Six quantum particles joined as a network of 9 bonds: bounds from springs

Six distinguishable particles of mass 1, except that numbers 1 and 4 have mass 2, move in the two-dimensional continuum at zero total momentum. They are bonded along 12, 13, 14, 23, 24, 26, 34, 36, 56, and H = Σpᵢ²/2mᵢ + Σ_bonds v(r), with ħ = 1. Bound the ground-state energy E for v = ln r and v = r⁶.

Bounds are rounded outwards (lower ones down, upper ones up), and the constants in their formulas in the safe direction; error margins can move even an exact value by one in its last digit. Percentages come from the printed numbers.

If the kinetic energy is at least Σap², with each p conjugate to its bond, then E is at least the sum of the lowest levels e(a) of ap² + v. The naive split divides each particle's 1/2m equally among its bonds. Any springs kr²/2 on the bonds give a split that wastes nothing: if their ground state has ⟨r²⟩ = D on a bond, then a = kD²/2 and p = Σₗ⟨rₗ·r⟩pₗ/⟨r²⟩ (optimized Hall–Post). In the tables D, a and e are rounded down in turn, and sums count each bond of a row. For k = 1 the normal modes' z = ω² solve (z − 2)(z − 5)(z³ − 8z² + 17z − 8) = 0, and are 0.657, 2, 2.53, 4.81, 5, so Σω = ΣD ≈ 8.245.
bonds | naive a | D | a
12, 13, 24, 34 | 1/12 + 1/8 = 5/24 | 0.81857 | 0.33502
14 | 1/12 + 1/12 = 1/6 | 0.70710 | 0.24999
23 | 1/8 + 1/8 = 1/4 | 0.89442 | 0.39999
26, 36 | 1/8 + 1/6 = 7/24 | 1.02336 | 0.52363
56 | 1/2 + 1/6 = 2/3 | 1.32270 | 0.87476

For v = ln r, scaling gives e(a) ≥ 0.526508 + (ln a)/2. The best springs obey k ∝ 1/D, solved by iteration (0.05 s) and rounded.
bond | naive e | e at k = 1 | tuned k | D | a | e
12 (×4) | −0.2578 | −0.0203 | 0.81 | 0.9187 | 0.3418 | −0.0103
14 | −0.3694 | −0.1667 | 1 | 0.7432 | 0.2761 | −0.1170
23 | −0.1667 | 0.0683 | 0.7 | 1.0585 | 0.3921 | 0.0583
26 (×2) | −0.0896 | 0.2030 | 0.55 | 1.3486 | 0.5001 | 0.1800
56 | 0.3237 | 0.4596 | 0.33 | 2.2575 | 0.8408 | 0.4398
Summing over bonds gives E ≥ −1.4228 (naive), 0.6860 (k = 1) and 0.6999 (tuned k). Parabolas α + 1.81 kr²/2 that touch v lie above it, so envelope theory gives Σα + Σω ≤ −5.4180 + 6.6895 × √1.81, and E ≤ 3.5819. A Gaussian with variances sD has ⟨H⟩ ≤ 1.6724/s + 4.5 ln s + 0.93855, so E ≤ 0.9844 at s = 0.372. Write it as exp(−ρ²/4s). Any function of this hyperradius ρ sees at most −0.66896∇² + 9 ln ρ − 8.9581 in 10 dimensions, the operator that reproduces those terms, so E ≤ 0.9118. A sum of 50 Gaussians reaches 0.8185 (12 s).
Thus 0.6999 ≤ E ≤ 0.8185. Relative to ⟨T⟩ = 4.5, the three splits fall short by 50%, 2.9% and 2.6%, and the envelope misses by 61%. Tuning the springs closes 10% of the gap left at k = 1.

For v = r⁶, scaling gives e(a) ≥ 2.60938 a^(3/4). The best springs obey k ∝ D², solved by iteration (0.05 s) and rounded.
bond | naive e | e at k = 1 | tuned k | D | a | e
12 (×4) | 0.804 | 1.1490 | 0.61 | 1.04332 | 0.33199 | 1.1412
14 | 0.680 | 0.9225 | 0.5 | 0.94915 | 0.22522 | 0.8530
23 | 0.922 | 1.3124 | 0.67 | 1.09435 | 0.40119 | 1.3153
26 (×2) | 1.035 | 1.6062 | 0.78 | 1.17712 | 0.54038 | 1.6446
56 | 1.925 | 2.3602 | 1 | 1.33430 | 0.89017 | 2.3913
Summing over bonds gives E ≥ 8.813 (naive), 12.4035 (k = 1) and 12.4136 (tuned k). Parabolas α + 3.27 kr²/2 that touch v lie below it, so envelope theory gives Σα + Σω ≥ −4.173 + 6.924 × √3.27, and E ≥ 8.347. A Gaussian with variances sD has ⟨H⟩ ≤ 1.7311/s + 592.62 s³, so E ≤ 13.067 at s = 0.177. Functions of its hyperradius see at most −0.69244∇² + 0.35276 ρ⁶ in 10 dimensions, so E ≤ 12.813. A sum of 50 Gaussians reaches 12.616 (3.4 s).
Thus 12.4136 ≤ E ≤ 12.616. Relative to the best upper bound, the three splits fall short by 30%, 1.7% and 1.6%, and the envelope misses by 34%. Tuning the springs closes 5% of the gap left at k = 1.